From density inequalities to an energy bound: Gd⁸⁺

The gadolinium ion Gd⁸⁺ has 56 electrons and a fixed nucleus, with H = Σᵢ(−½∇ᵢ² − 64/rᵢ) + W (continuum, nonrelativistic, atomic units), where W sums 1/rᵢⱼ over 1540 pairs. A state with density ρ has kinetic energy T ≥ K∫ρ^(5/3) with K = 2.235 (Lieb–Thirring, with Frank, Hundertmark, Jex and Nam's constant), and ⟨W⟩ ≥ D(ρ) − C∫ρ^(4/3) with C = 1.68 (Lieb–Oxford), where D is the Hartree energy. Use them to bound Gd⁸⁺'s lowest energy E.

Bounds are rounded outwards (lower ones down, upper ones up). Gaps and percentages come from the printed numbers.

The Hartree–Fock determinant [Kr] 4d¹⁰ 4f⁶ 5s² 5p² ⁹G gives E ≤ −10803. It has T = 10804 against K∫ρ^(5/3) = 7983, and a repulsion 233 below its Hartree energy against the allowance C∫ρ^(4/3) = 506 (ρ spherically averaged). So Lieb–Thirring gives away 2821, or 26% of T, and Lieb–Oxford 273.

Without W, Lieb–Thirring gives E ≥ −1.471 × 64² × 56^(1/3) ≥ −23052, where the exact shells give −64²(2/2 + 8/8 + 18/18 + 28/32) ≥ −15872. To keep W, use D(ρ) ≥ ∫Vρ − D(σ), which drops D(ρ − σ) ≥ 0. Here σ is a sum of Gaussians of charges q and radii a, with the potential V = Σq erf(r/a)/r. Then E ≥ 56μ − D(σ) + ∫min[Kρ^(5/3) − Cρ^(4/3) − (64/r − V + μ)ρ], minimized over ρ at each point. With (q, a) = (1.2, 0.0097), (6.9, 0.047), (19.5, 0.15), (27.8, 0.44) and μ = −7.5, E ≥ −16838. That is still 966 below the bare shells.

Instead, apply Lieb–Thirring only to a share ε of T, just to tame the concave term, and keep the rest exact. As f(ρ) = εKρ^(5/3) − Cρ^(4/3) ≥ −C²ρ/(4εK), that costs about εT + 56C²/(4εK) = 10804ε + 17.7/ε, which suggests ε ≈ 0.040. The full bound is best at ε = 0.039, which leaves 56 electrons in h = −0.4805∇² − 64/r + V − C²/(0.156K), a shift of about 8.09. Then (q, a) = (1.3, 0.014), (5.4, 0.055), (16.8, 0.16), (23.8, 0.48), (8.9, 1.1) gives D(σ) ≤ 4037.58 (the unrounded sum of self-energies near 48.2, 212, 704, 471, 28.7 and cross terms near 140, 153, 72.7, 11.9, 605, 300, 49.2, 892, 152, 199) and, per electron, the lower bounds 1s² −1790.95, 2s² −292.56, 2p⁶ −278.15, 3s² −73.50, 3p⁶ −67.21, 3d¹⁰ −55.54, 4s² −24.11, 4p⁶ −21.70, 4d¹⁰ −17.45, 5s² −13.12, 5p⁶ −12.37, 4f² −12.31, so E ≥ −7419.58 − 4037.58 ≥ −11458.

A better line under f is a tangent to its convex envelope g, taken at the local value of σ: f(ρ) ≥ g(σ) + g′(σ)(ρ − σ). For ε = 0.057, g = f above ρ = (C/(2εK))³ = 287, where the determinant has about 14 electrons. Now h = −0.4715∇² − 64/r + V + g′(σ), with (q, a) = (0.17, 0.007), (1.2, 0.016), (5.5, 0.057), (16.6, 0.16), (23.3, 0.47), (9.2, 1). The tables give its terms at a few radii (adding V's parts as rounded), and then its filled levels beside the unscreened ones.

r | σ | V | g′(σ)
0.01 | 53100 | 16 + 75 + 108 + 117 + 56 + 10 = 382 | 216
0.03 | 6350 | 6 + 40 + 100 + 116 + 56 + 10 = 328 | 31.3
0.1 | 778 | 2 + 12 + 54 + 103 + 55 + 10 = 236 | −2.64
0.3 | 50 | 0.6 + 4.0 + 18.3 + 54.9 + 49.2 + 10.1 = 137.1 | −5.54
1 | 1.04 | 0.2 + 1.2 + 5.5 + 16.6 + 23.2 + 7.8 = 54.5 | −5.54
3 | under 0.001 | 0.06 + 0.40 + 1.83 + 5.53 + 7.77 + 3.07 = 18.66 | −5.54

subshell | electrons | −64²/(1.886n²) | determinant's orbital energy | level ≥
1s | 2 | −2172 | −1752 | −1711.88
2s | 2 | −543 | −287 | −283.18
2p | 6 | −543 | −273 | −270.95
3s | 2 | −241 | −68.5 | −70.06
3p | 6 | −241 | −62.2 | −64.45
3d | 10 | −241 | −50.4 | −53.81
4s | 2 | −136 | −17.9 | −21.32
4p | 6 | −136 | −15.3 | −19.07
4d | 10 | −136 | −10.6 | −14.99
5s | 2 | −86.9 | −5.61 | −10.59
5p | 6 | −86.9 | −4.97 | −9.88
4f | 2 | −136 | −5.32 | −9.84

With D(σ) ≤ 4075.85 (the unrounded sum of self-energies near 1.65, 35.9, 212, 687, 461, 33.8 and cross terms near 13.2, 18.4, 19.9, 9.51, 1.76, 126, 140, 67.1, 12.5, 607, 305, 57.0, 879, 170, 219) and ∫[σg′(σ) − g(σ)] ≤ 172.11, E ≥ −7087.84 − 4075.85 − 172.11 ≥ −11336. Other shares, with σ refitted, give:

ε | constant shift: E ≥ | tangent: E ≥ | gain
0.01 | −12450 | −12449 | 1
0.03 | −11491 | −11446 | 45
0.1 | −11927 | −11405 | 522
0.2 | −13307 | −11705 | 1602

Evaluating each step in the determinant splits the gap (uncertified):

step | constant, ε = 0.039 | tangent, ε = 0.057
Lieb–Oxford | 273 | 273
Lieb–Thirring on εT | 110 | 161
replacing f by a line | 259 | 90
D(ρ − σ) | 1 | 1
the rest (orbital relaxation, mesh and rounding) | 12 | 8

The pointwise, constant and tangent bounds miss the determinant by 56%, 6.1% and 4.9% of its energy. In the last, Lieb–Oxford causes 51% of the gap. The bound −11336 closes 89% of the bare shells' gap. Onsager's smearing, which needs no share of T, gives the best bound, E ≥ −11026. The pointwise, constant and tangent bounds took 0.2, 0.9 and 5 seconds, but the constant one started from the σ of Onsager's bound, which took 4.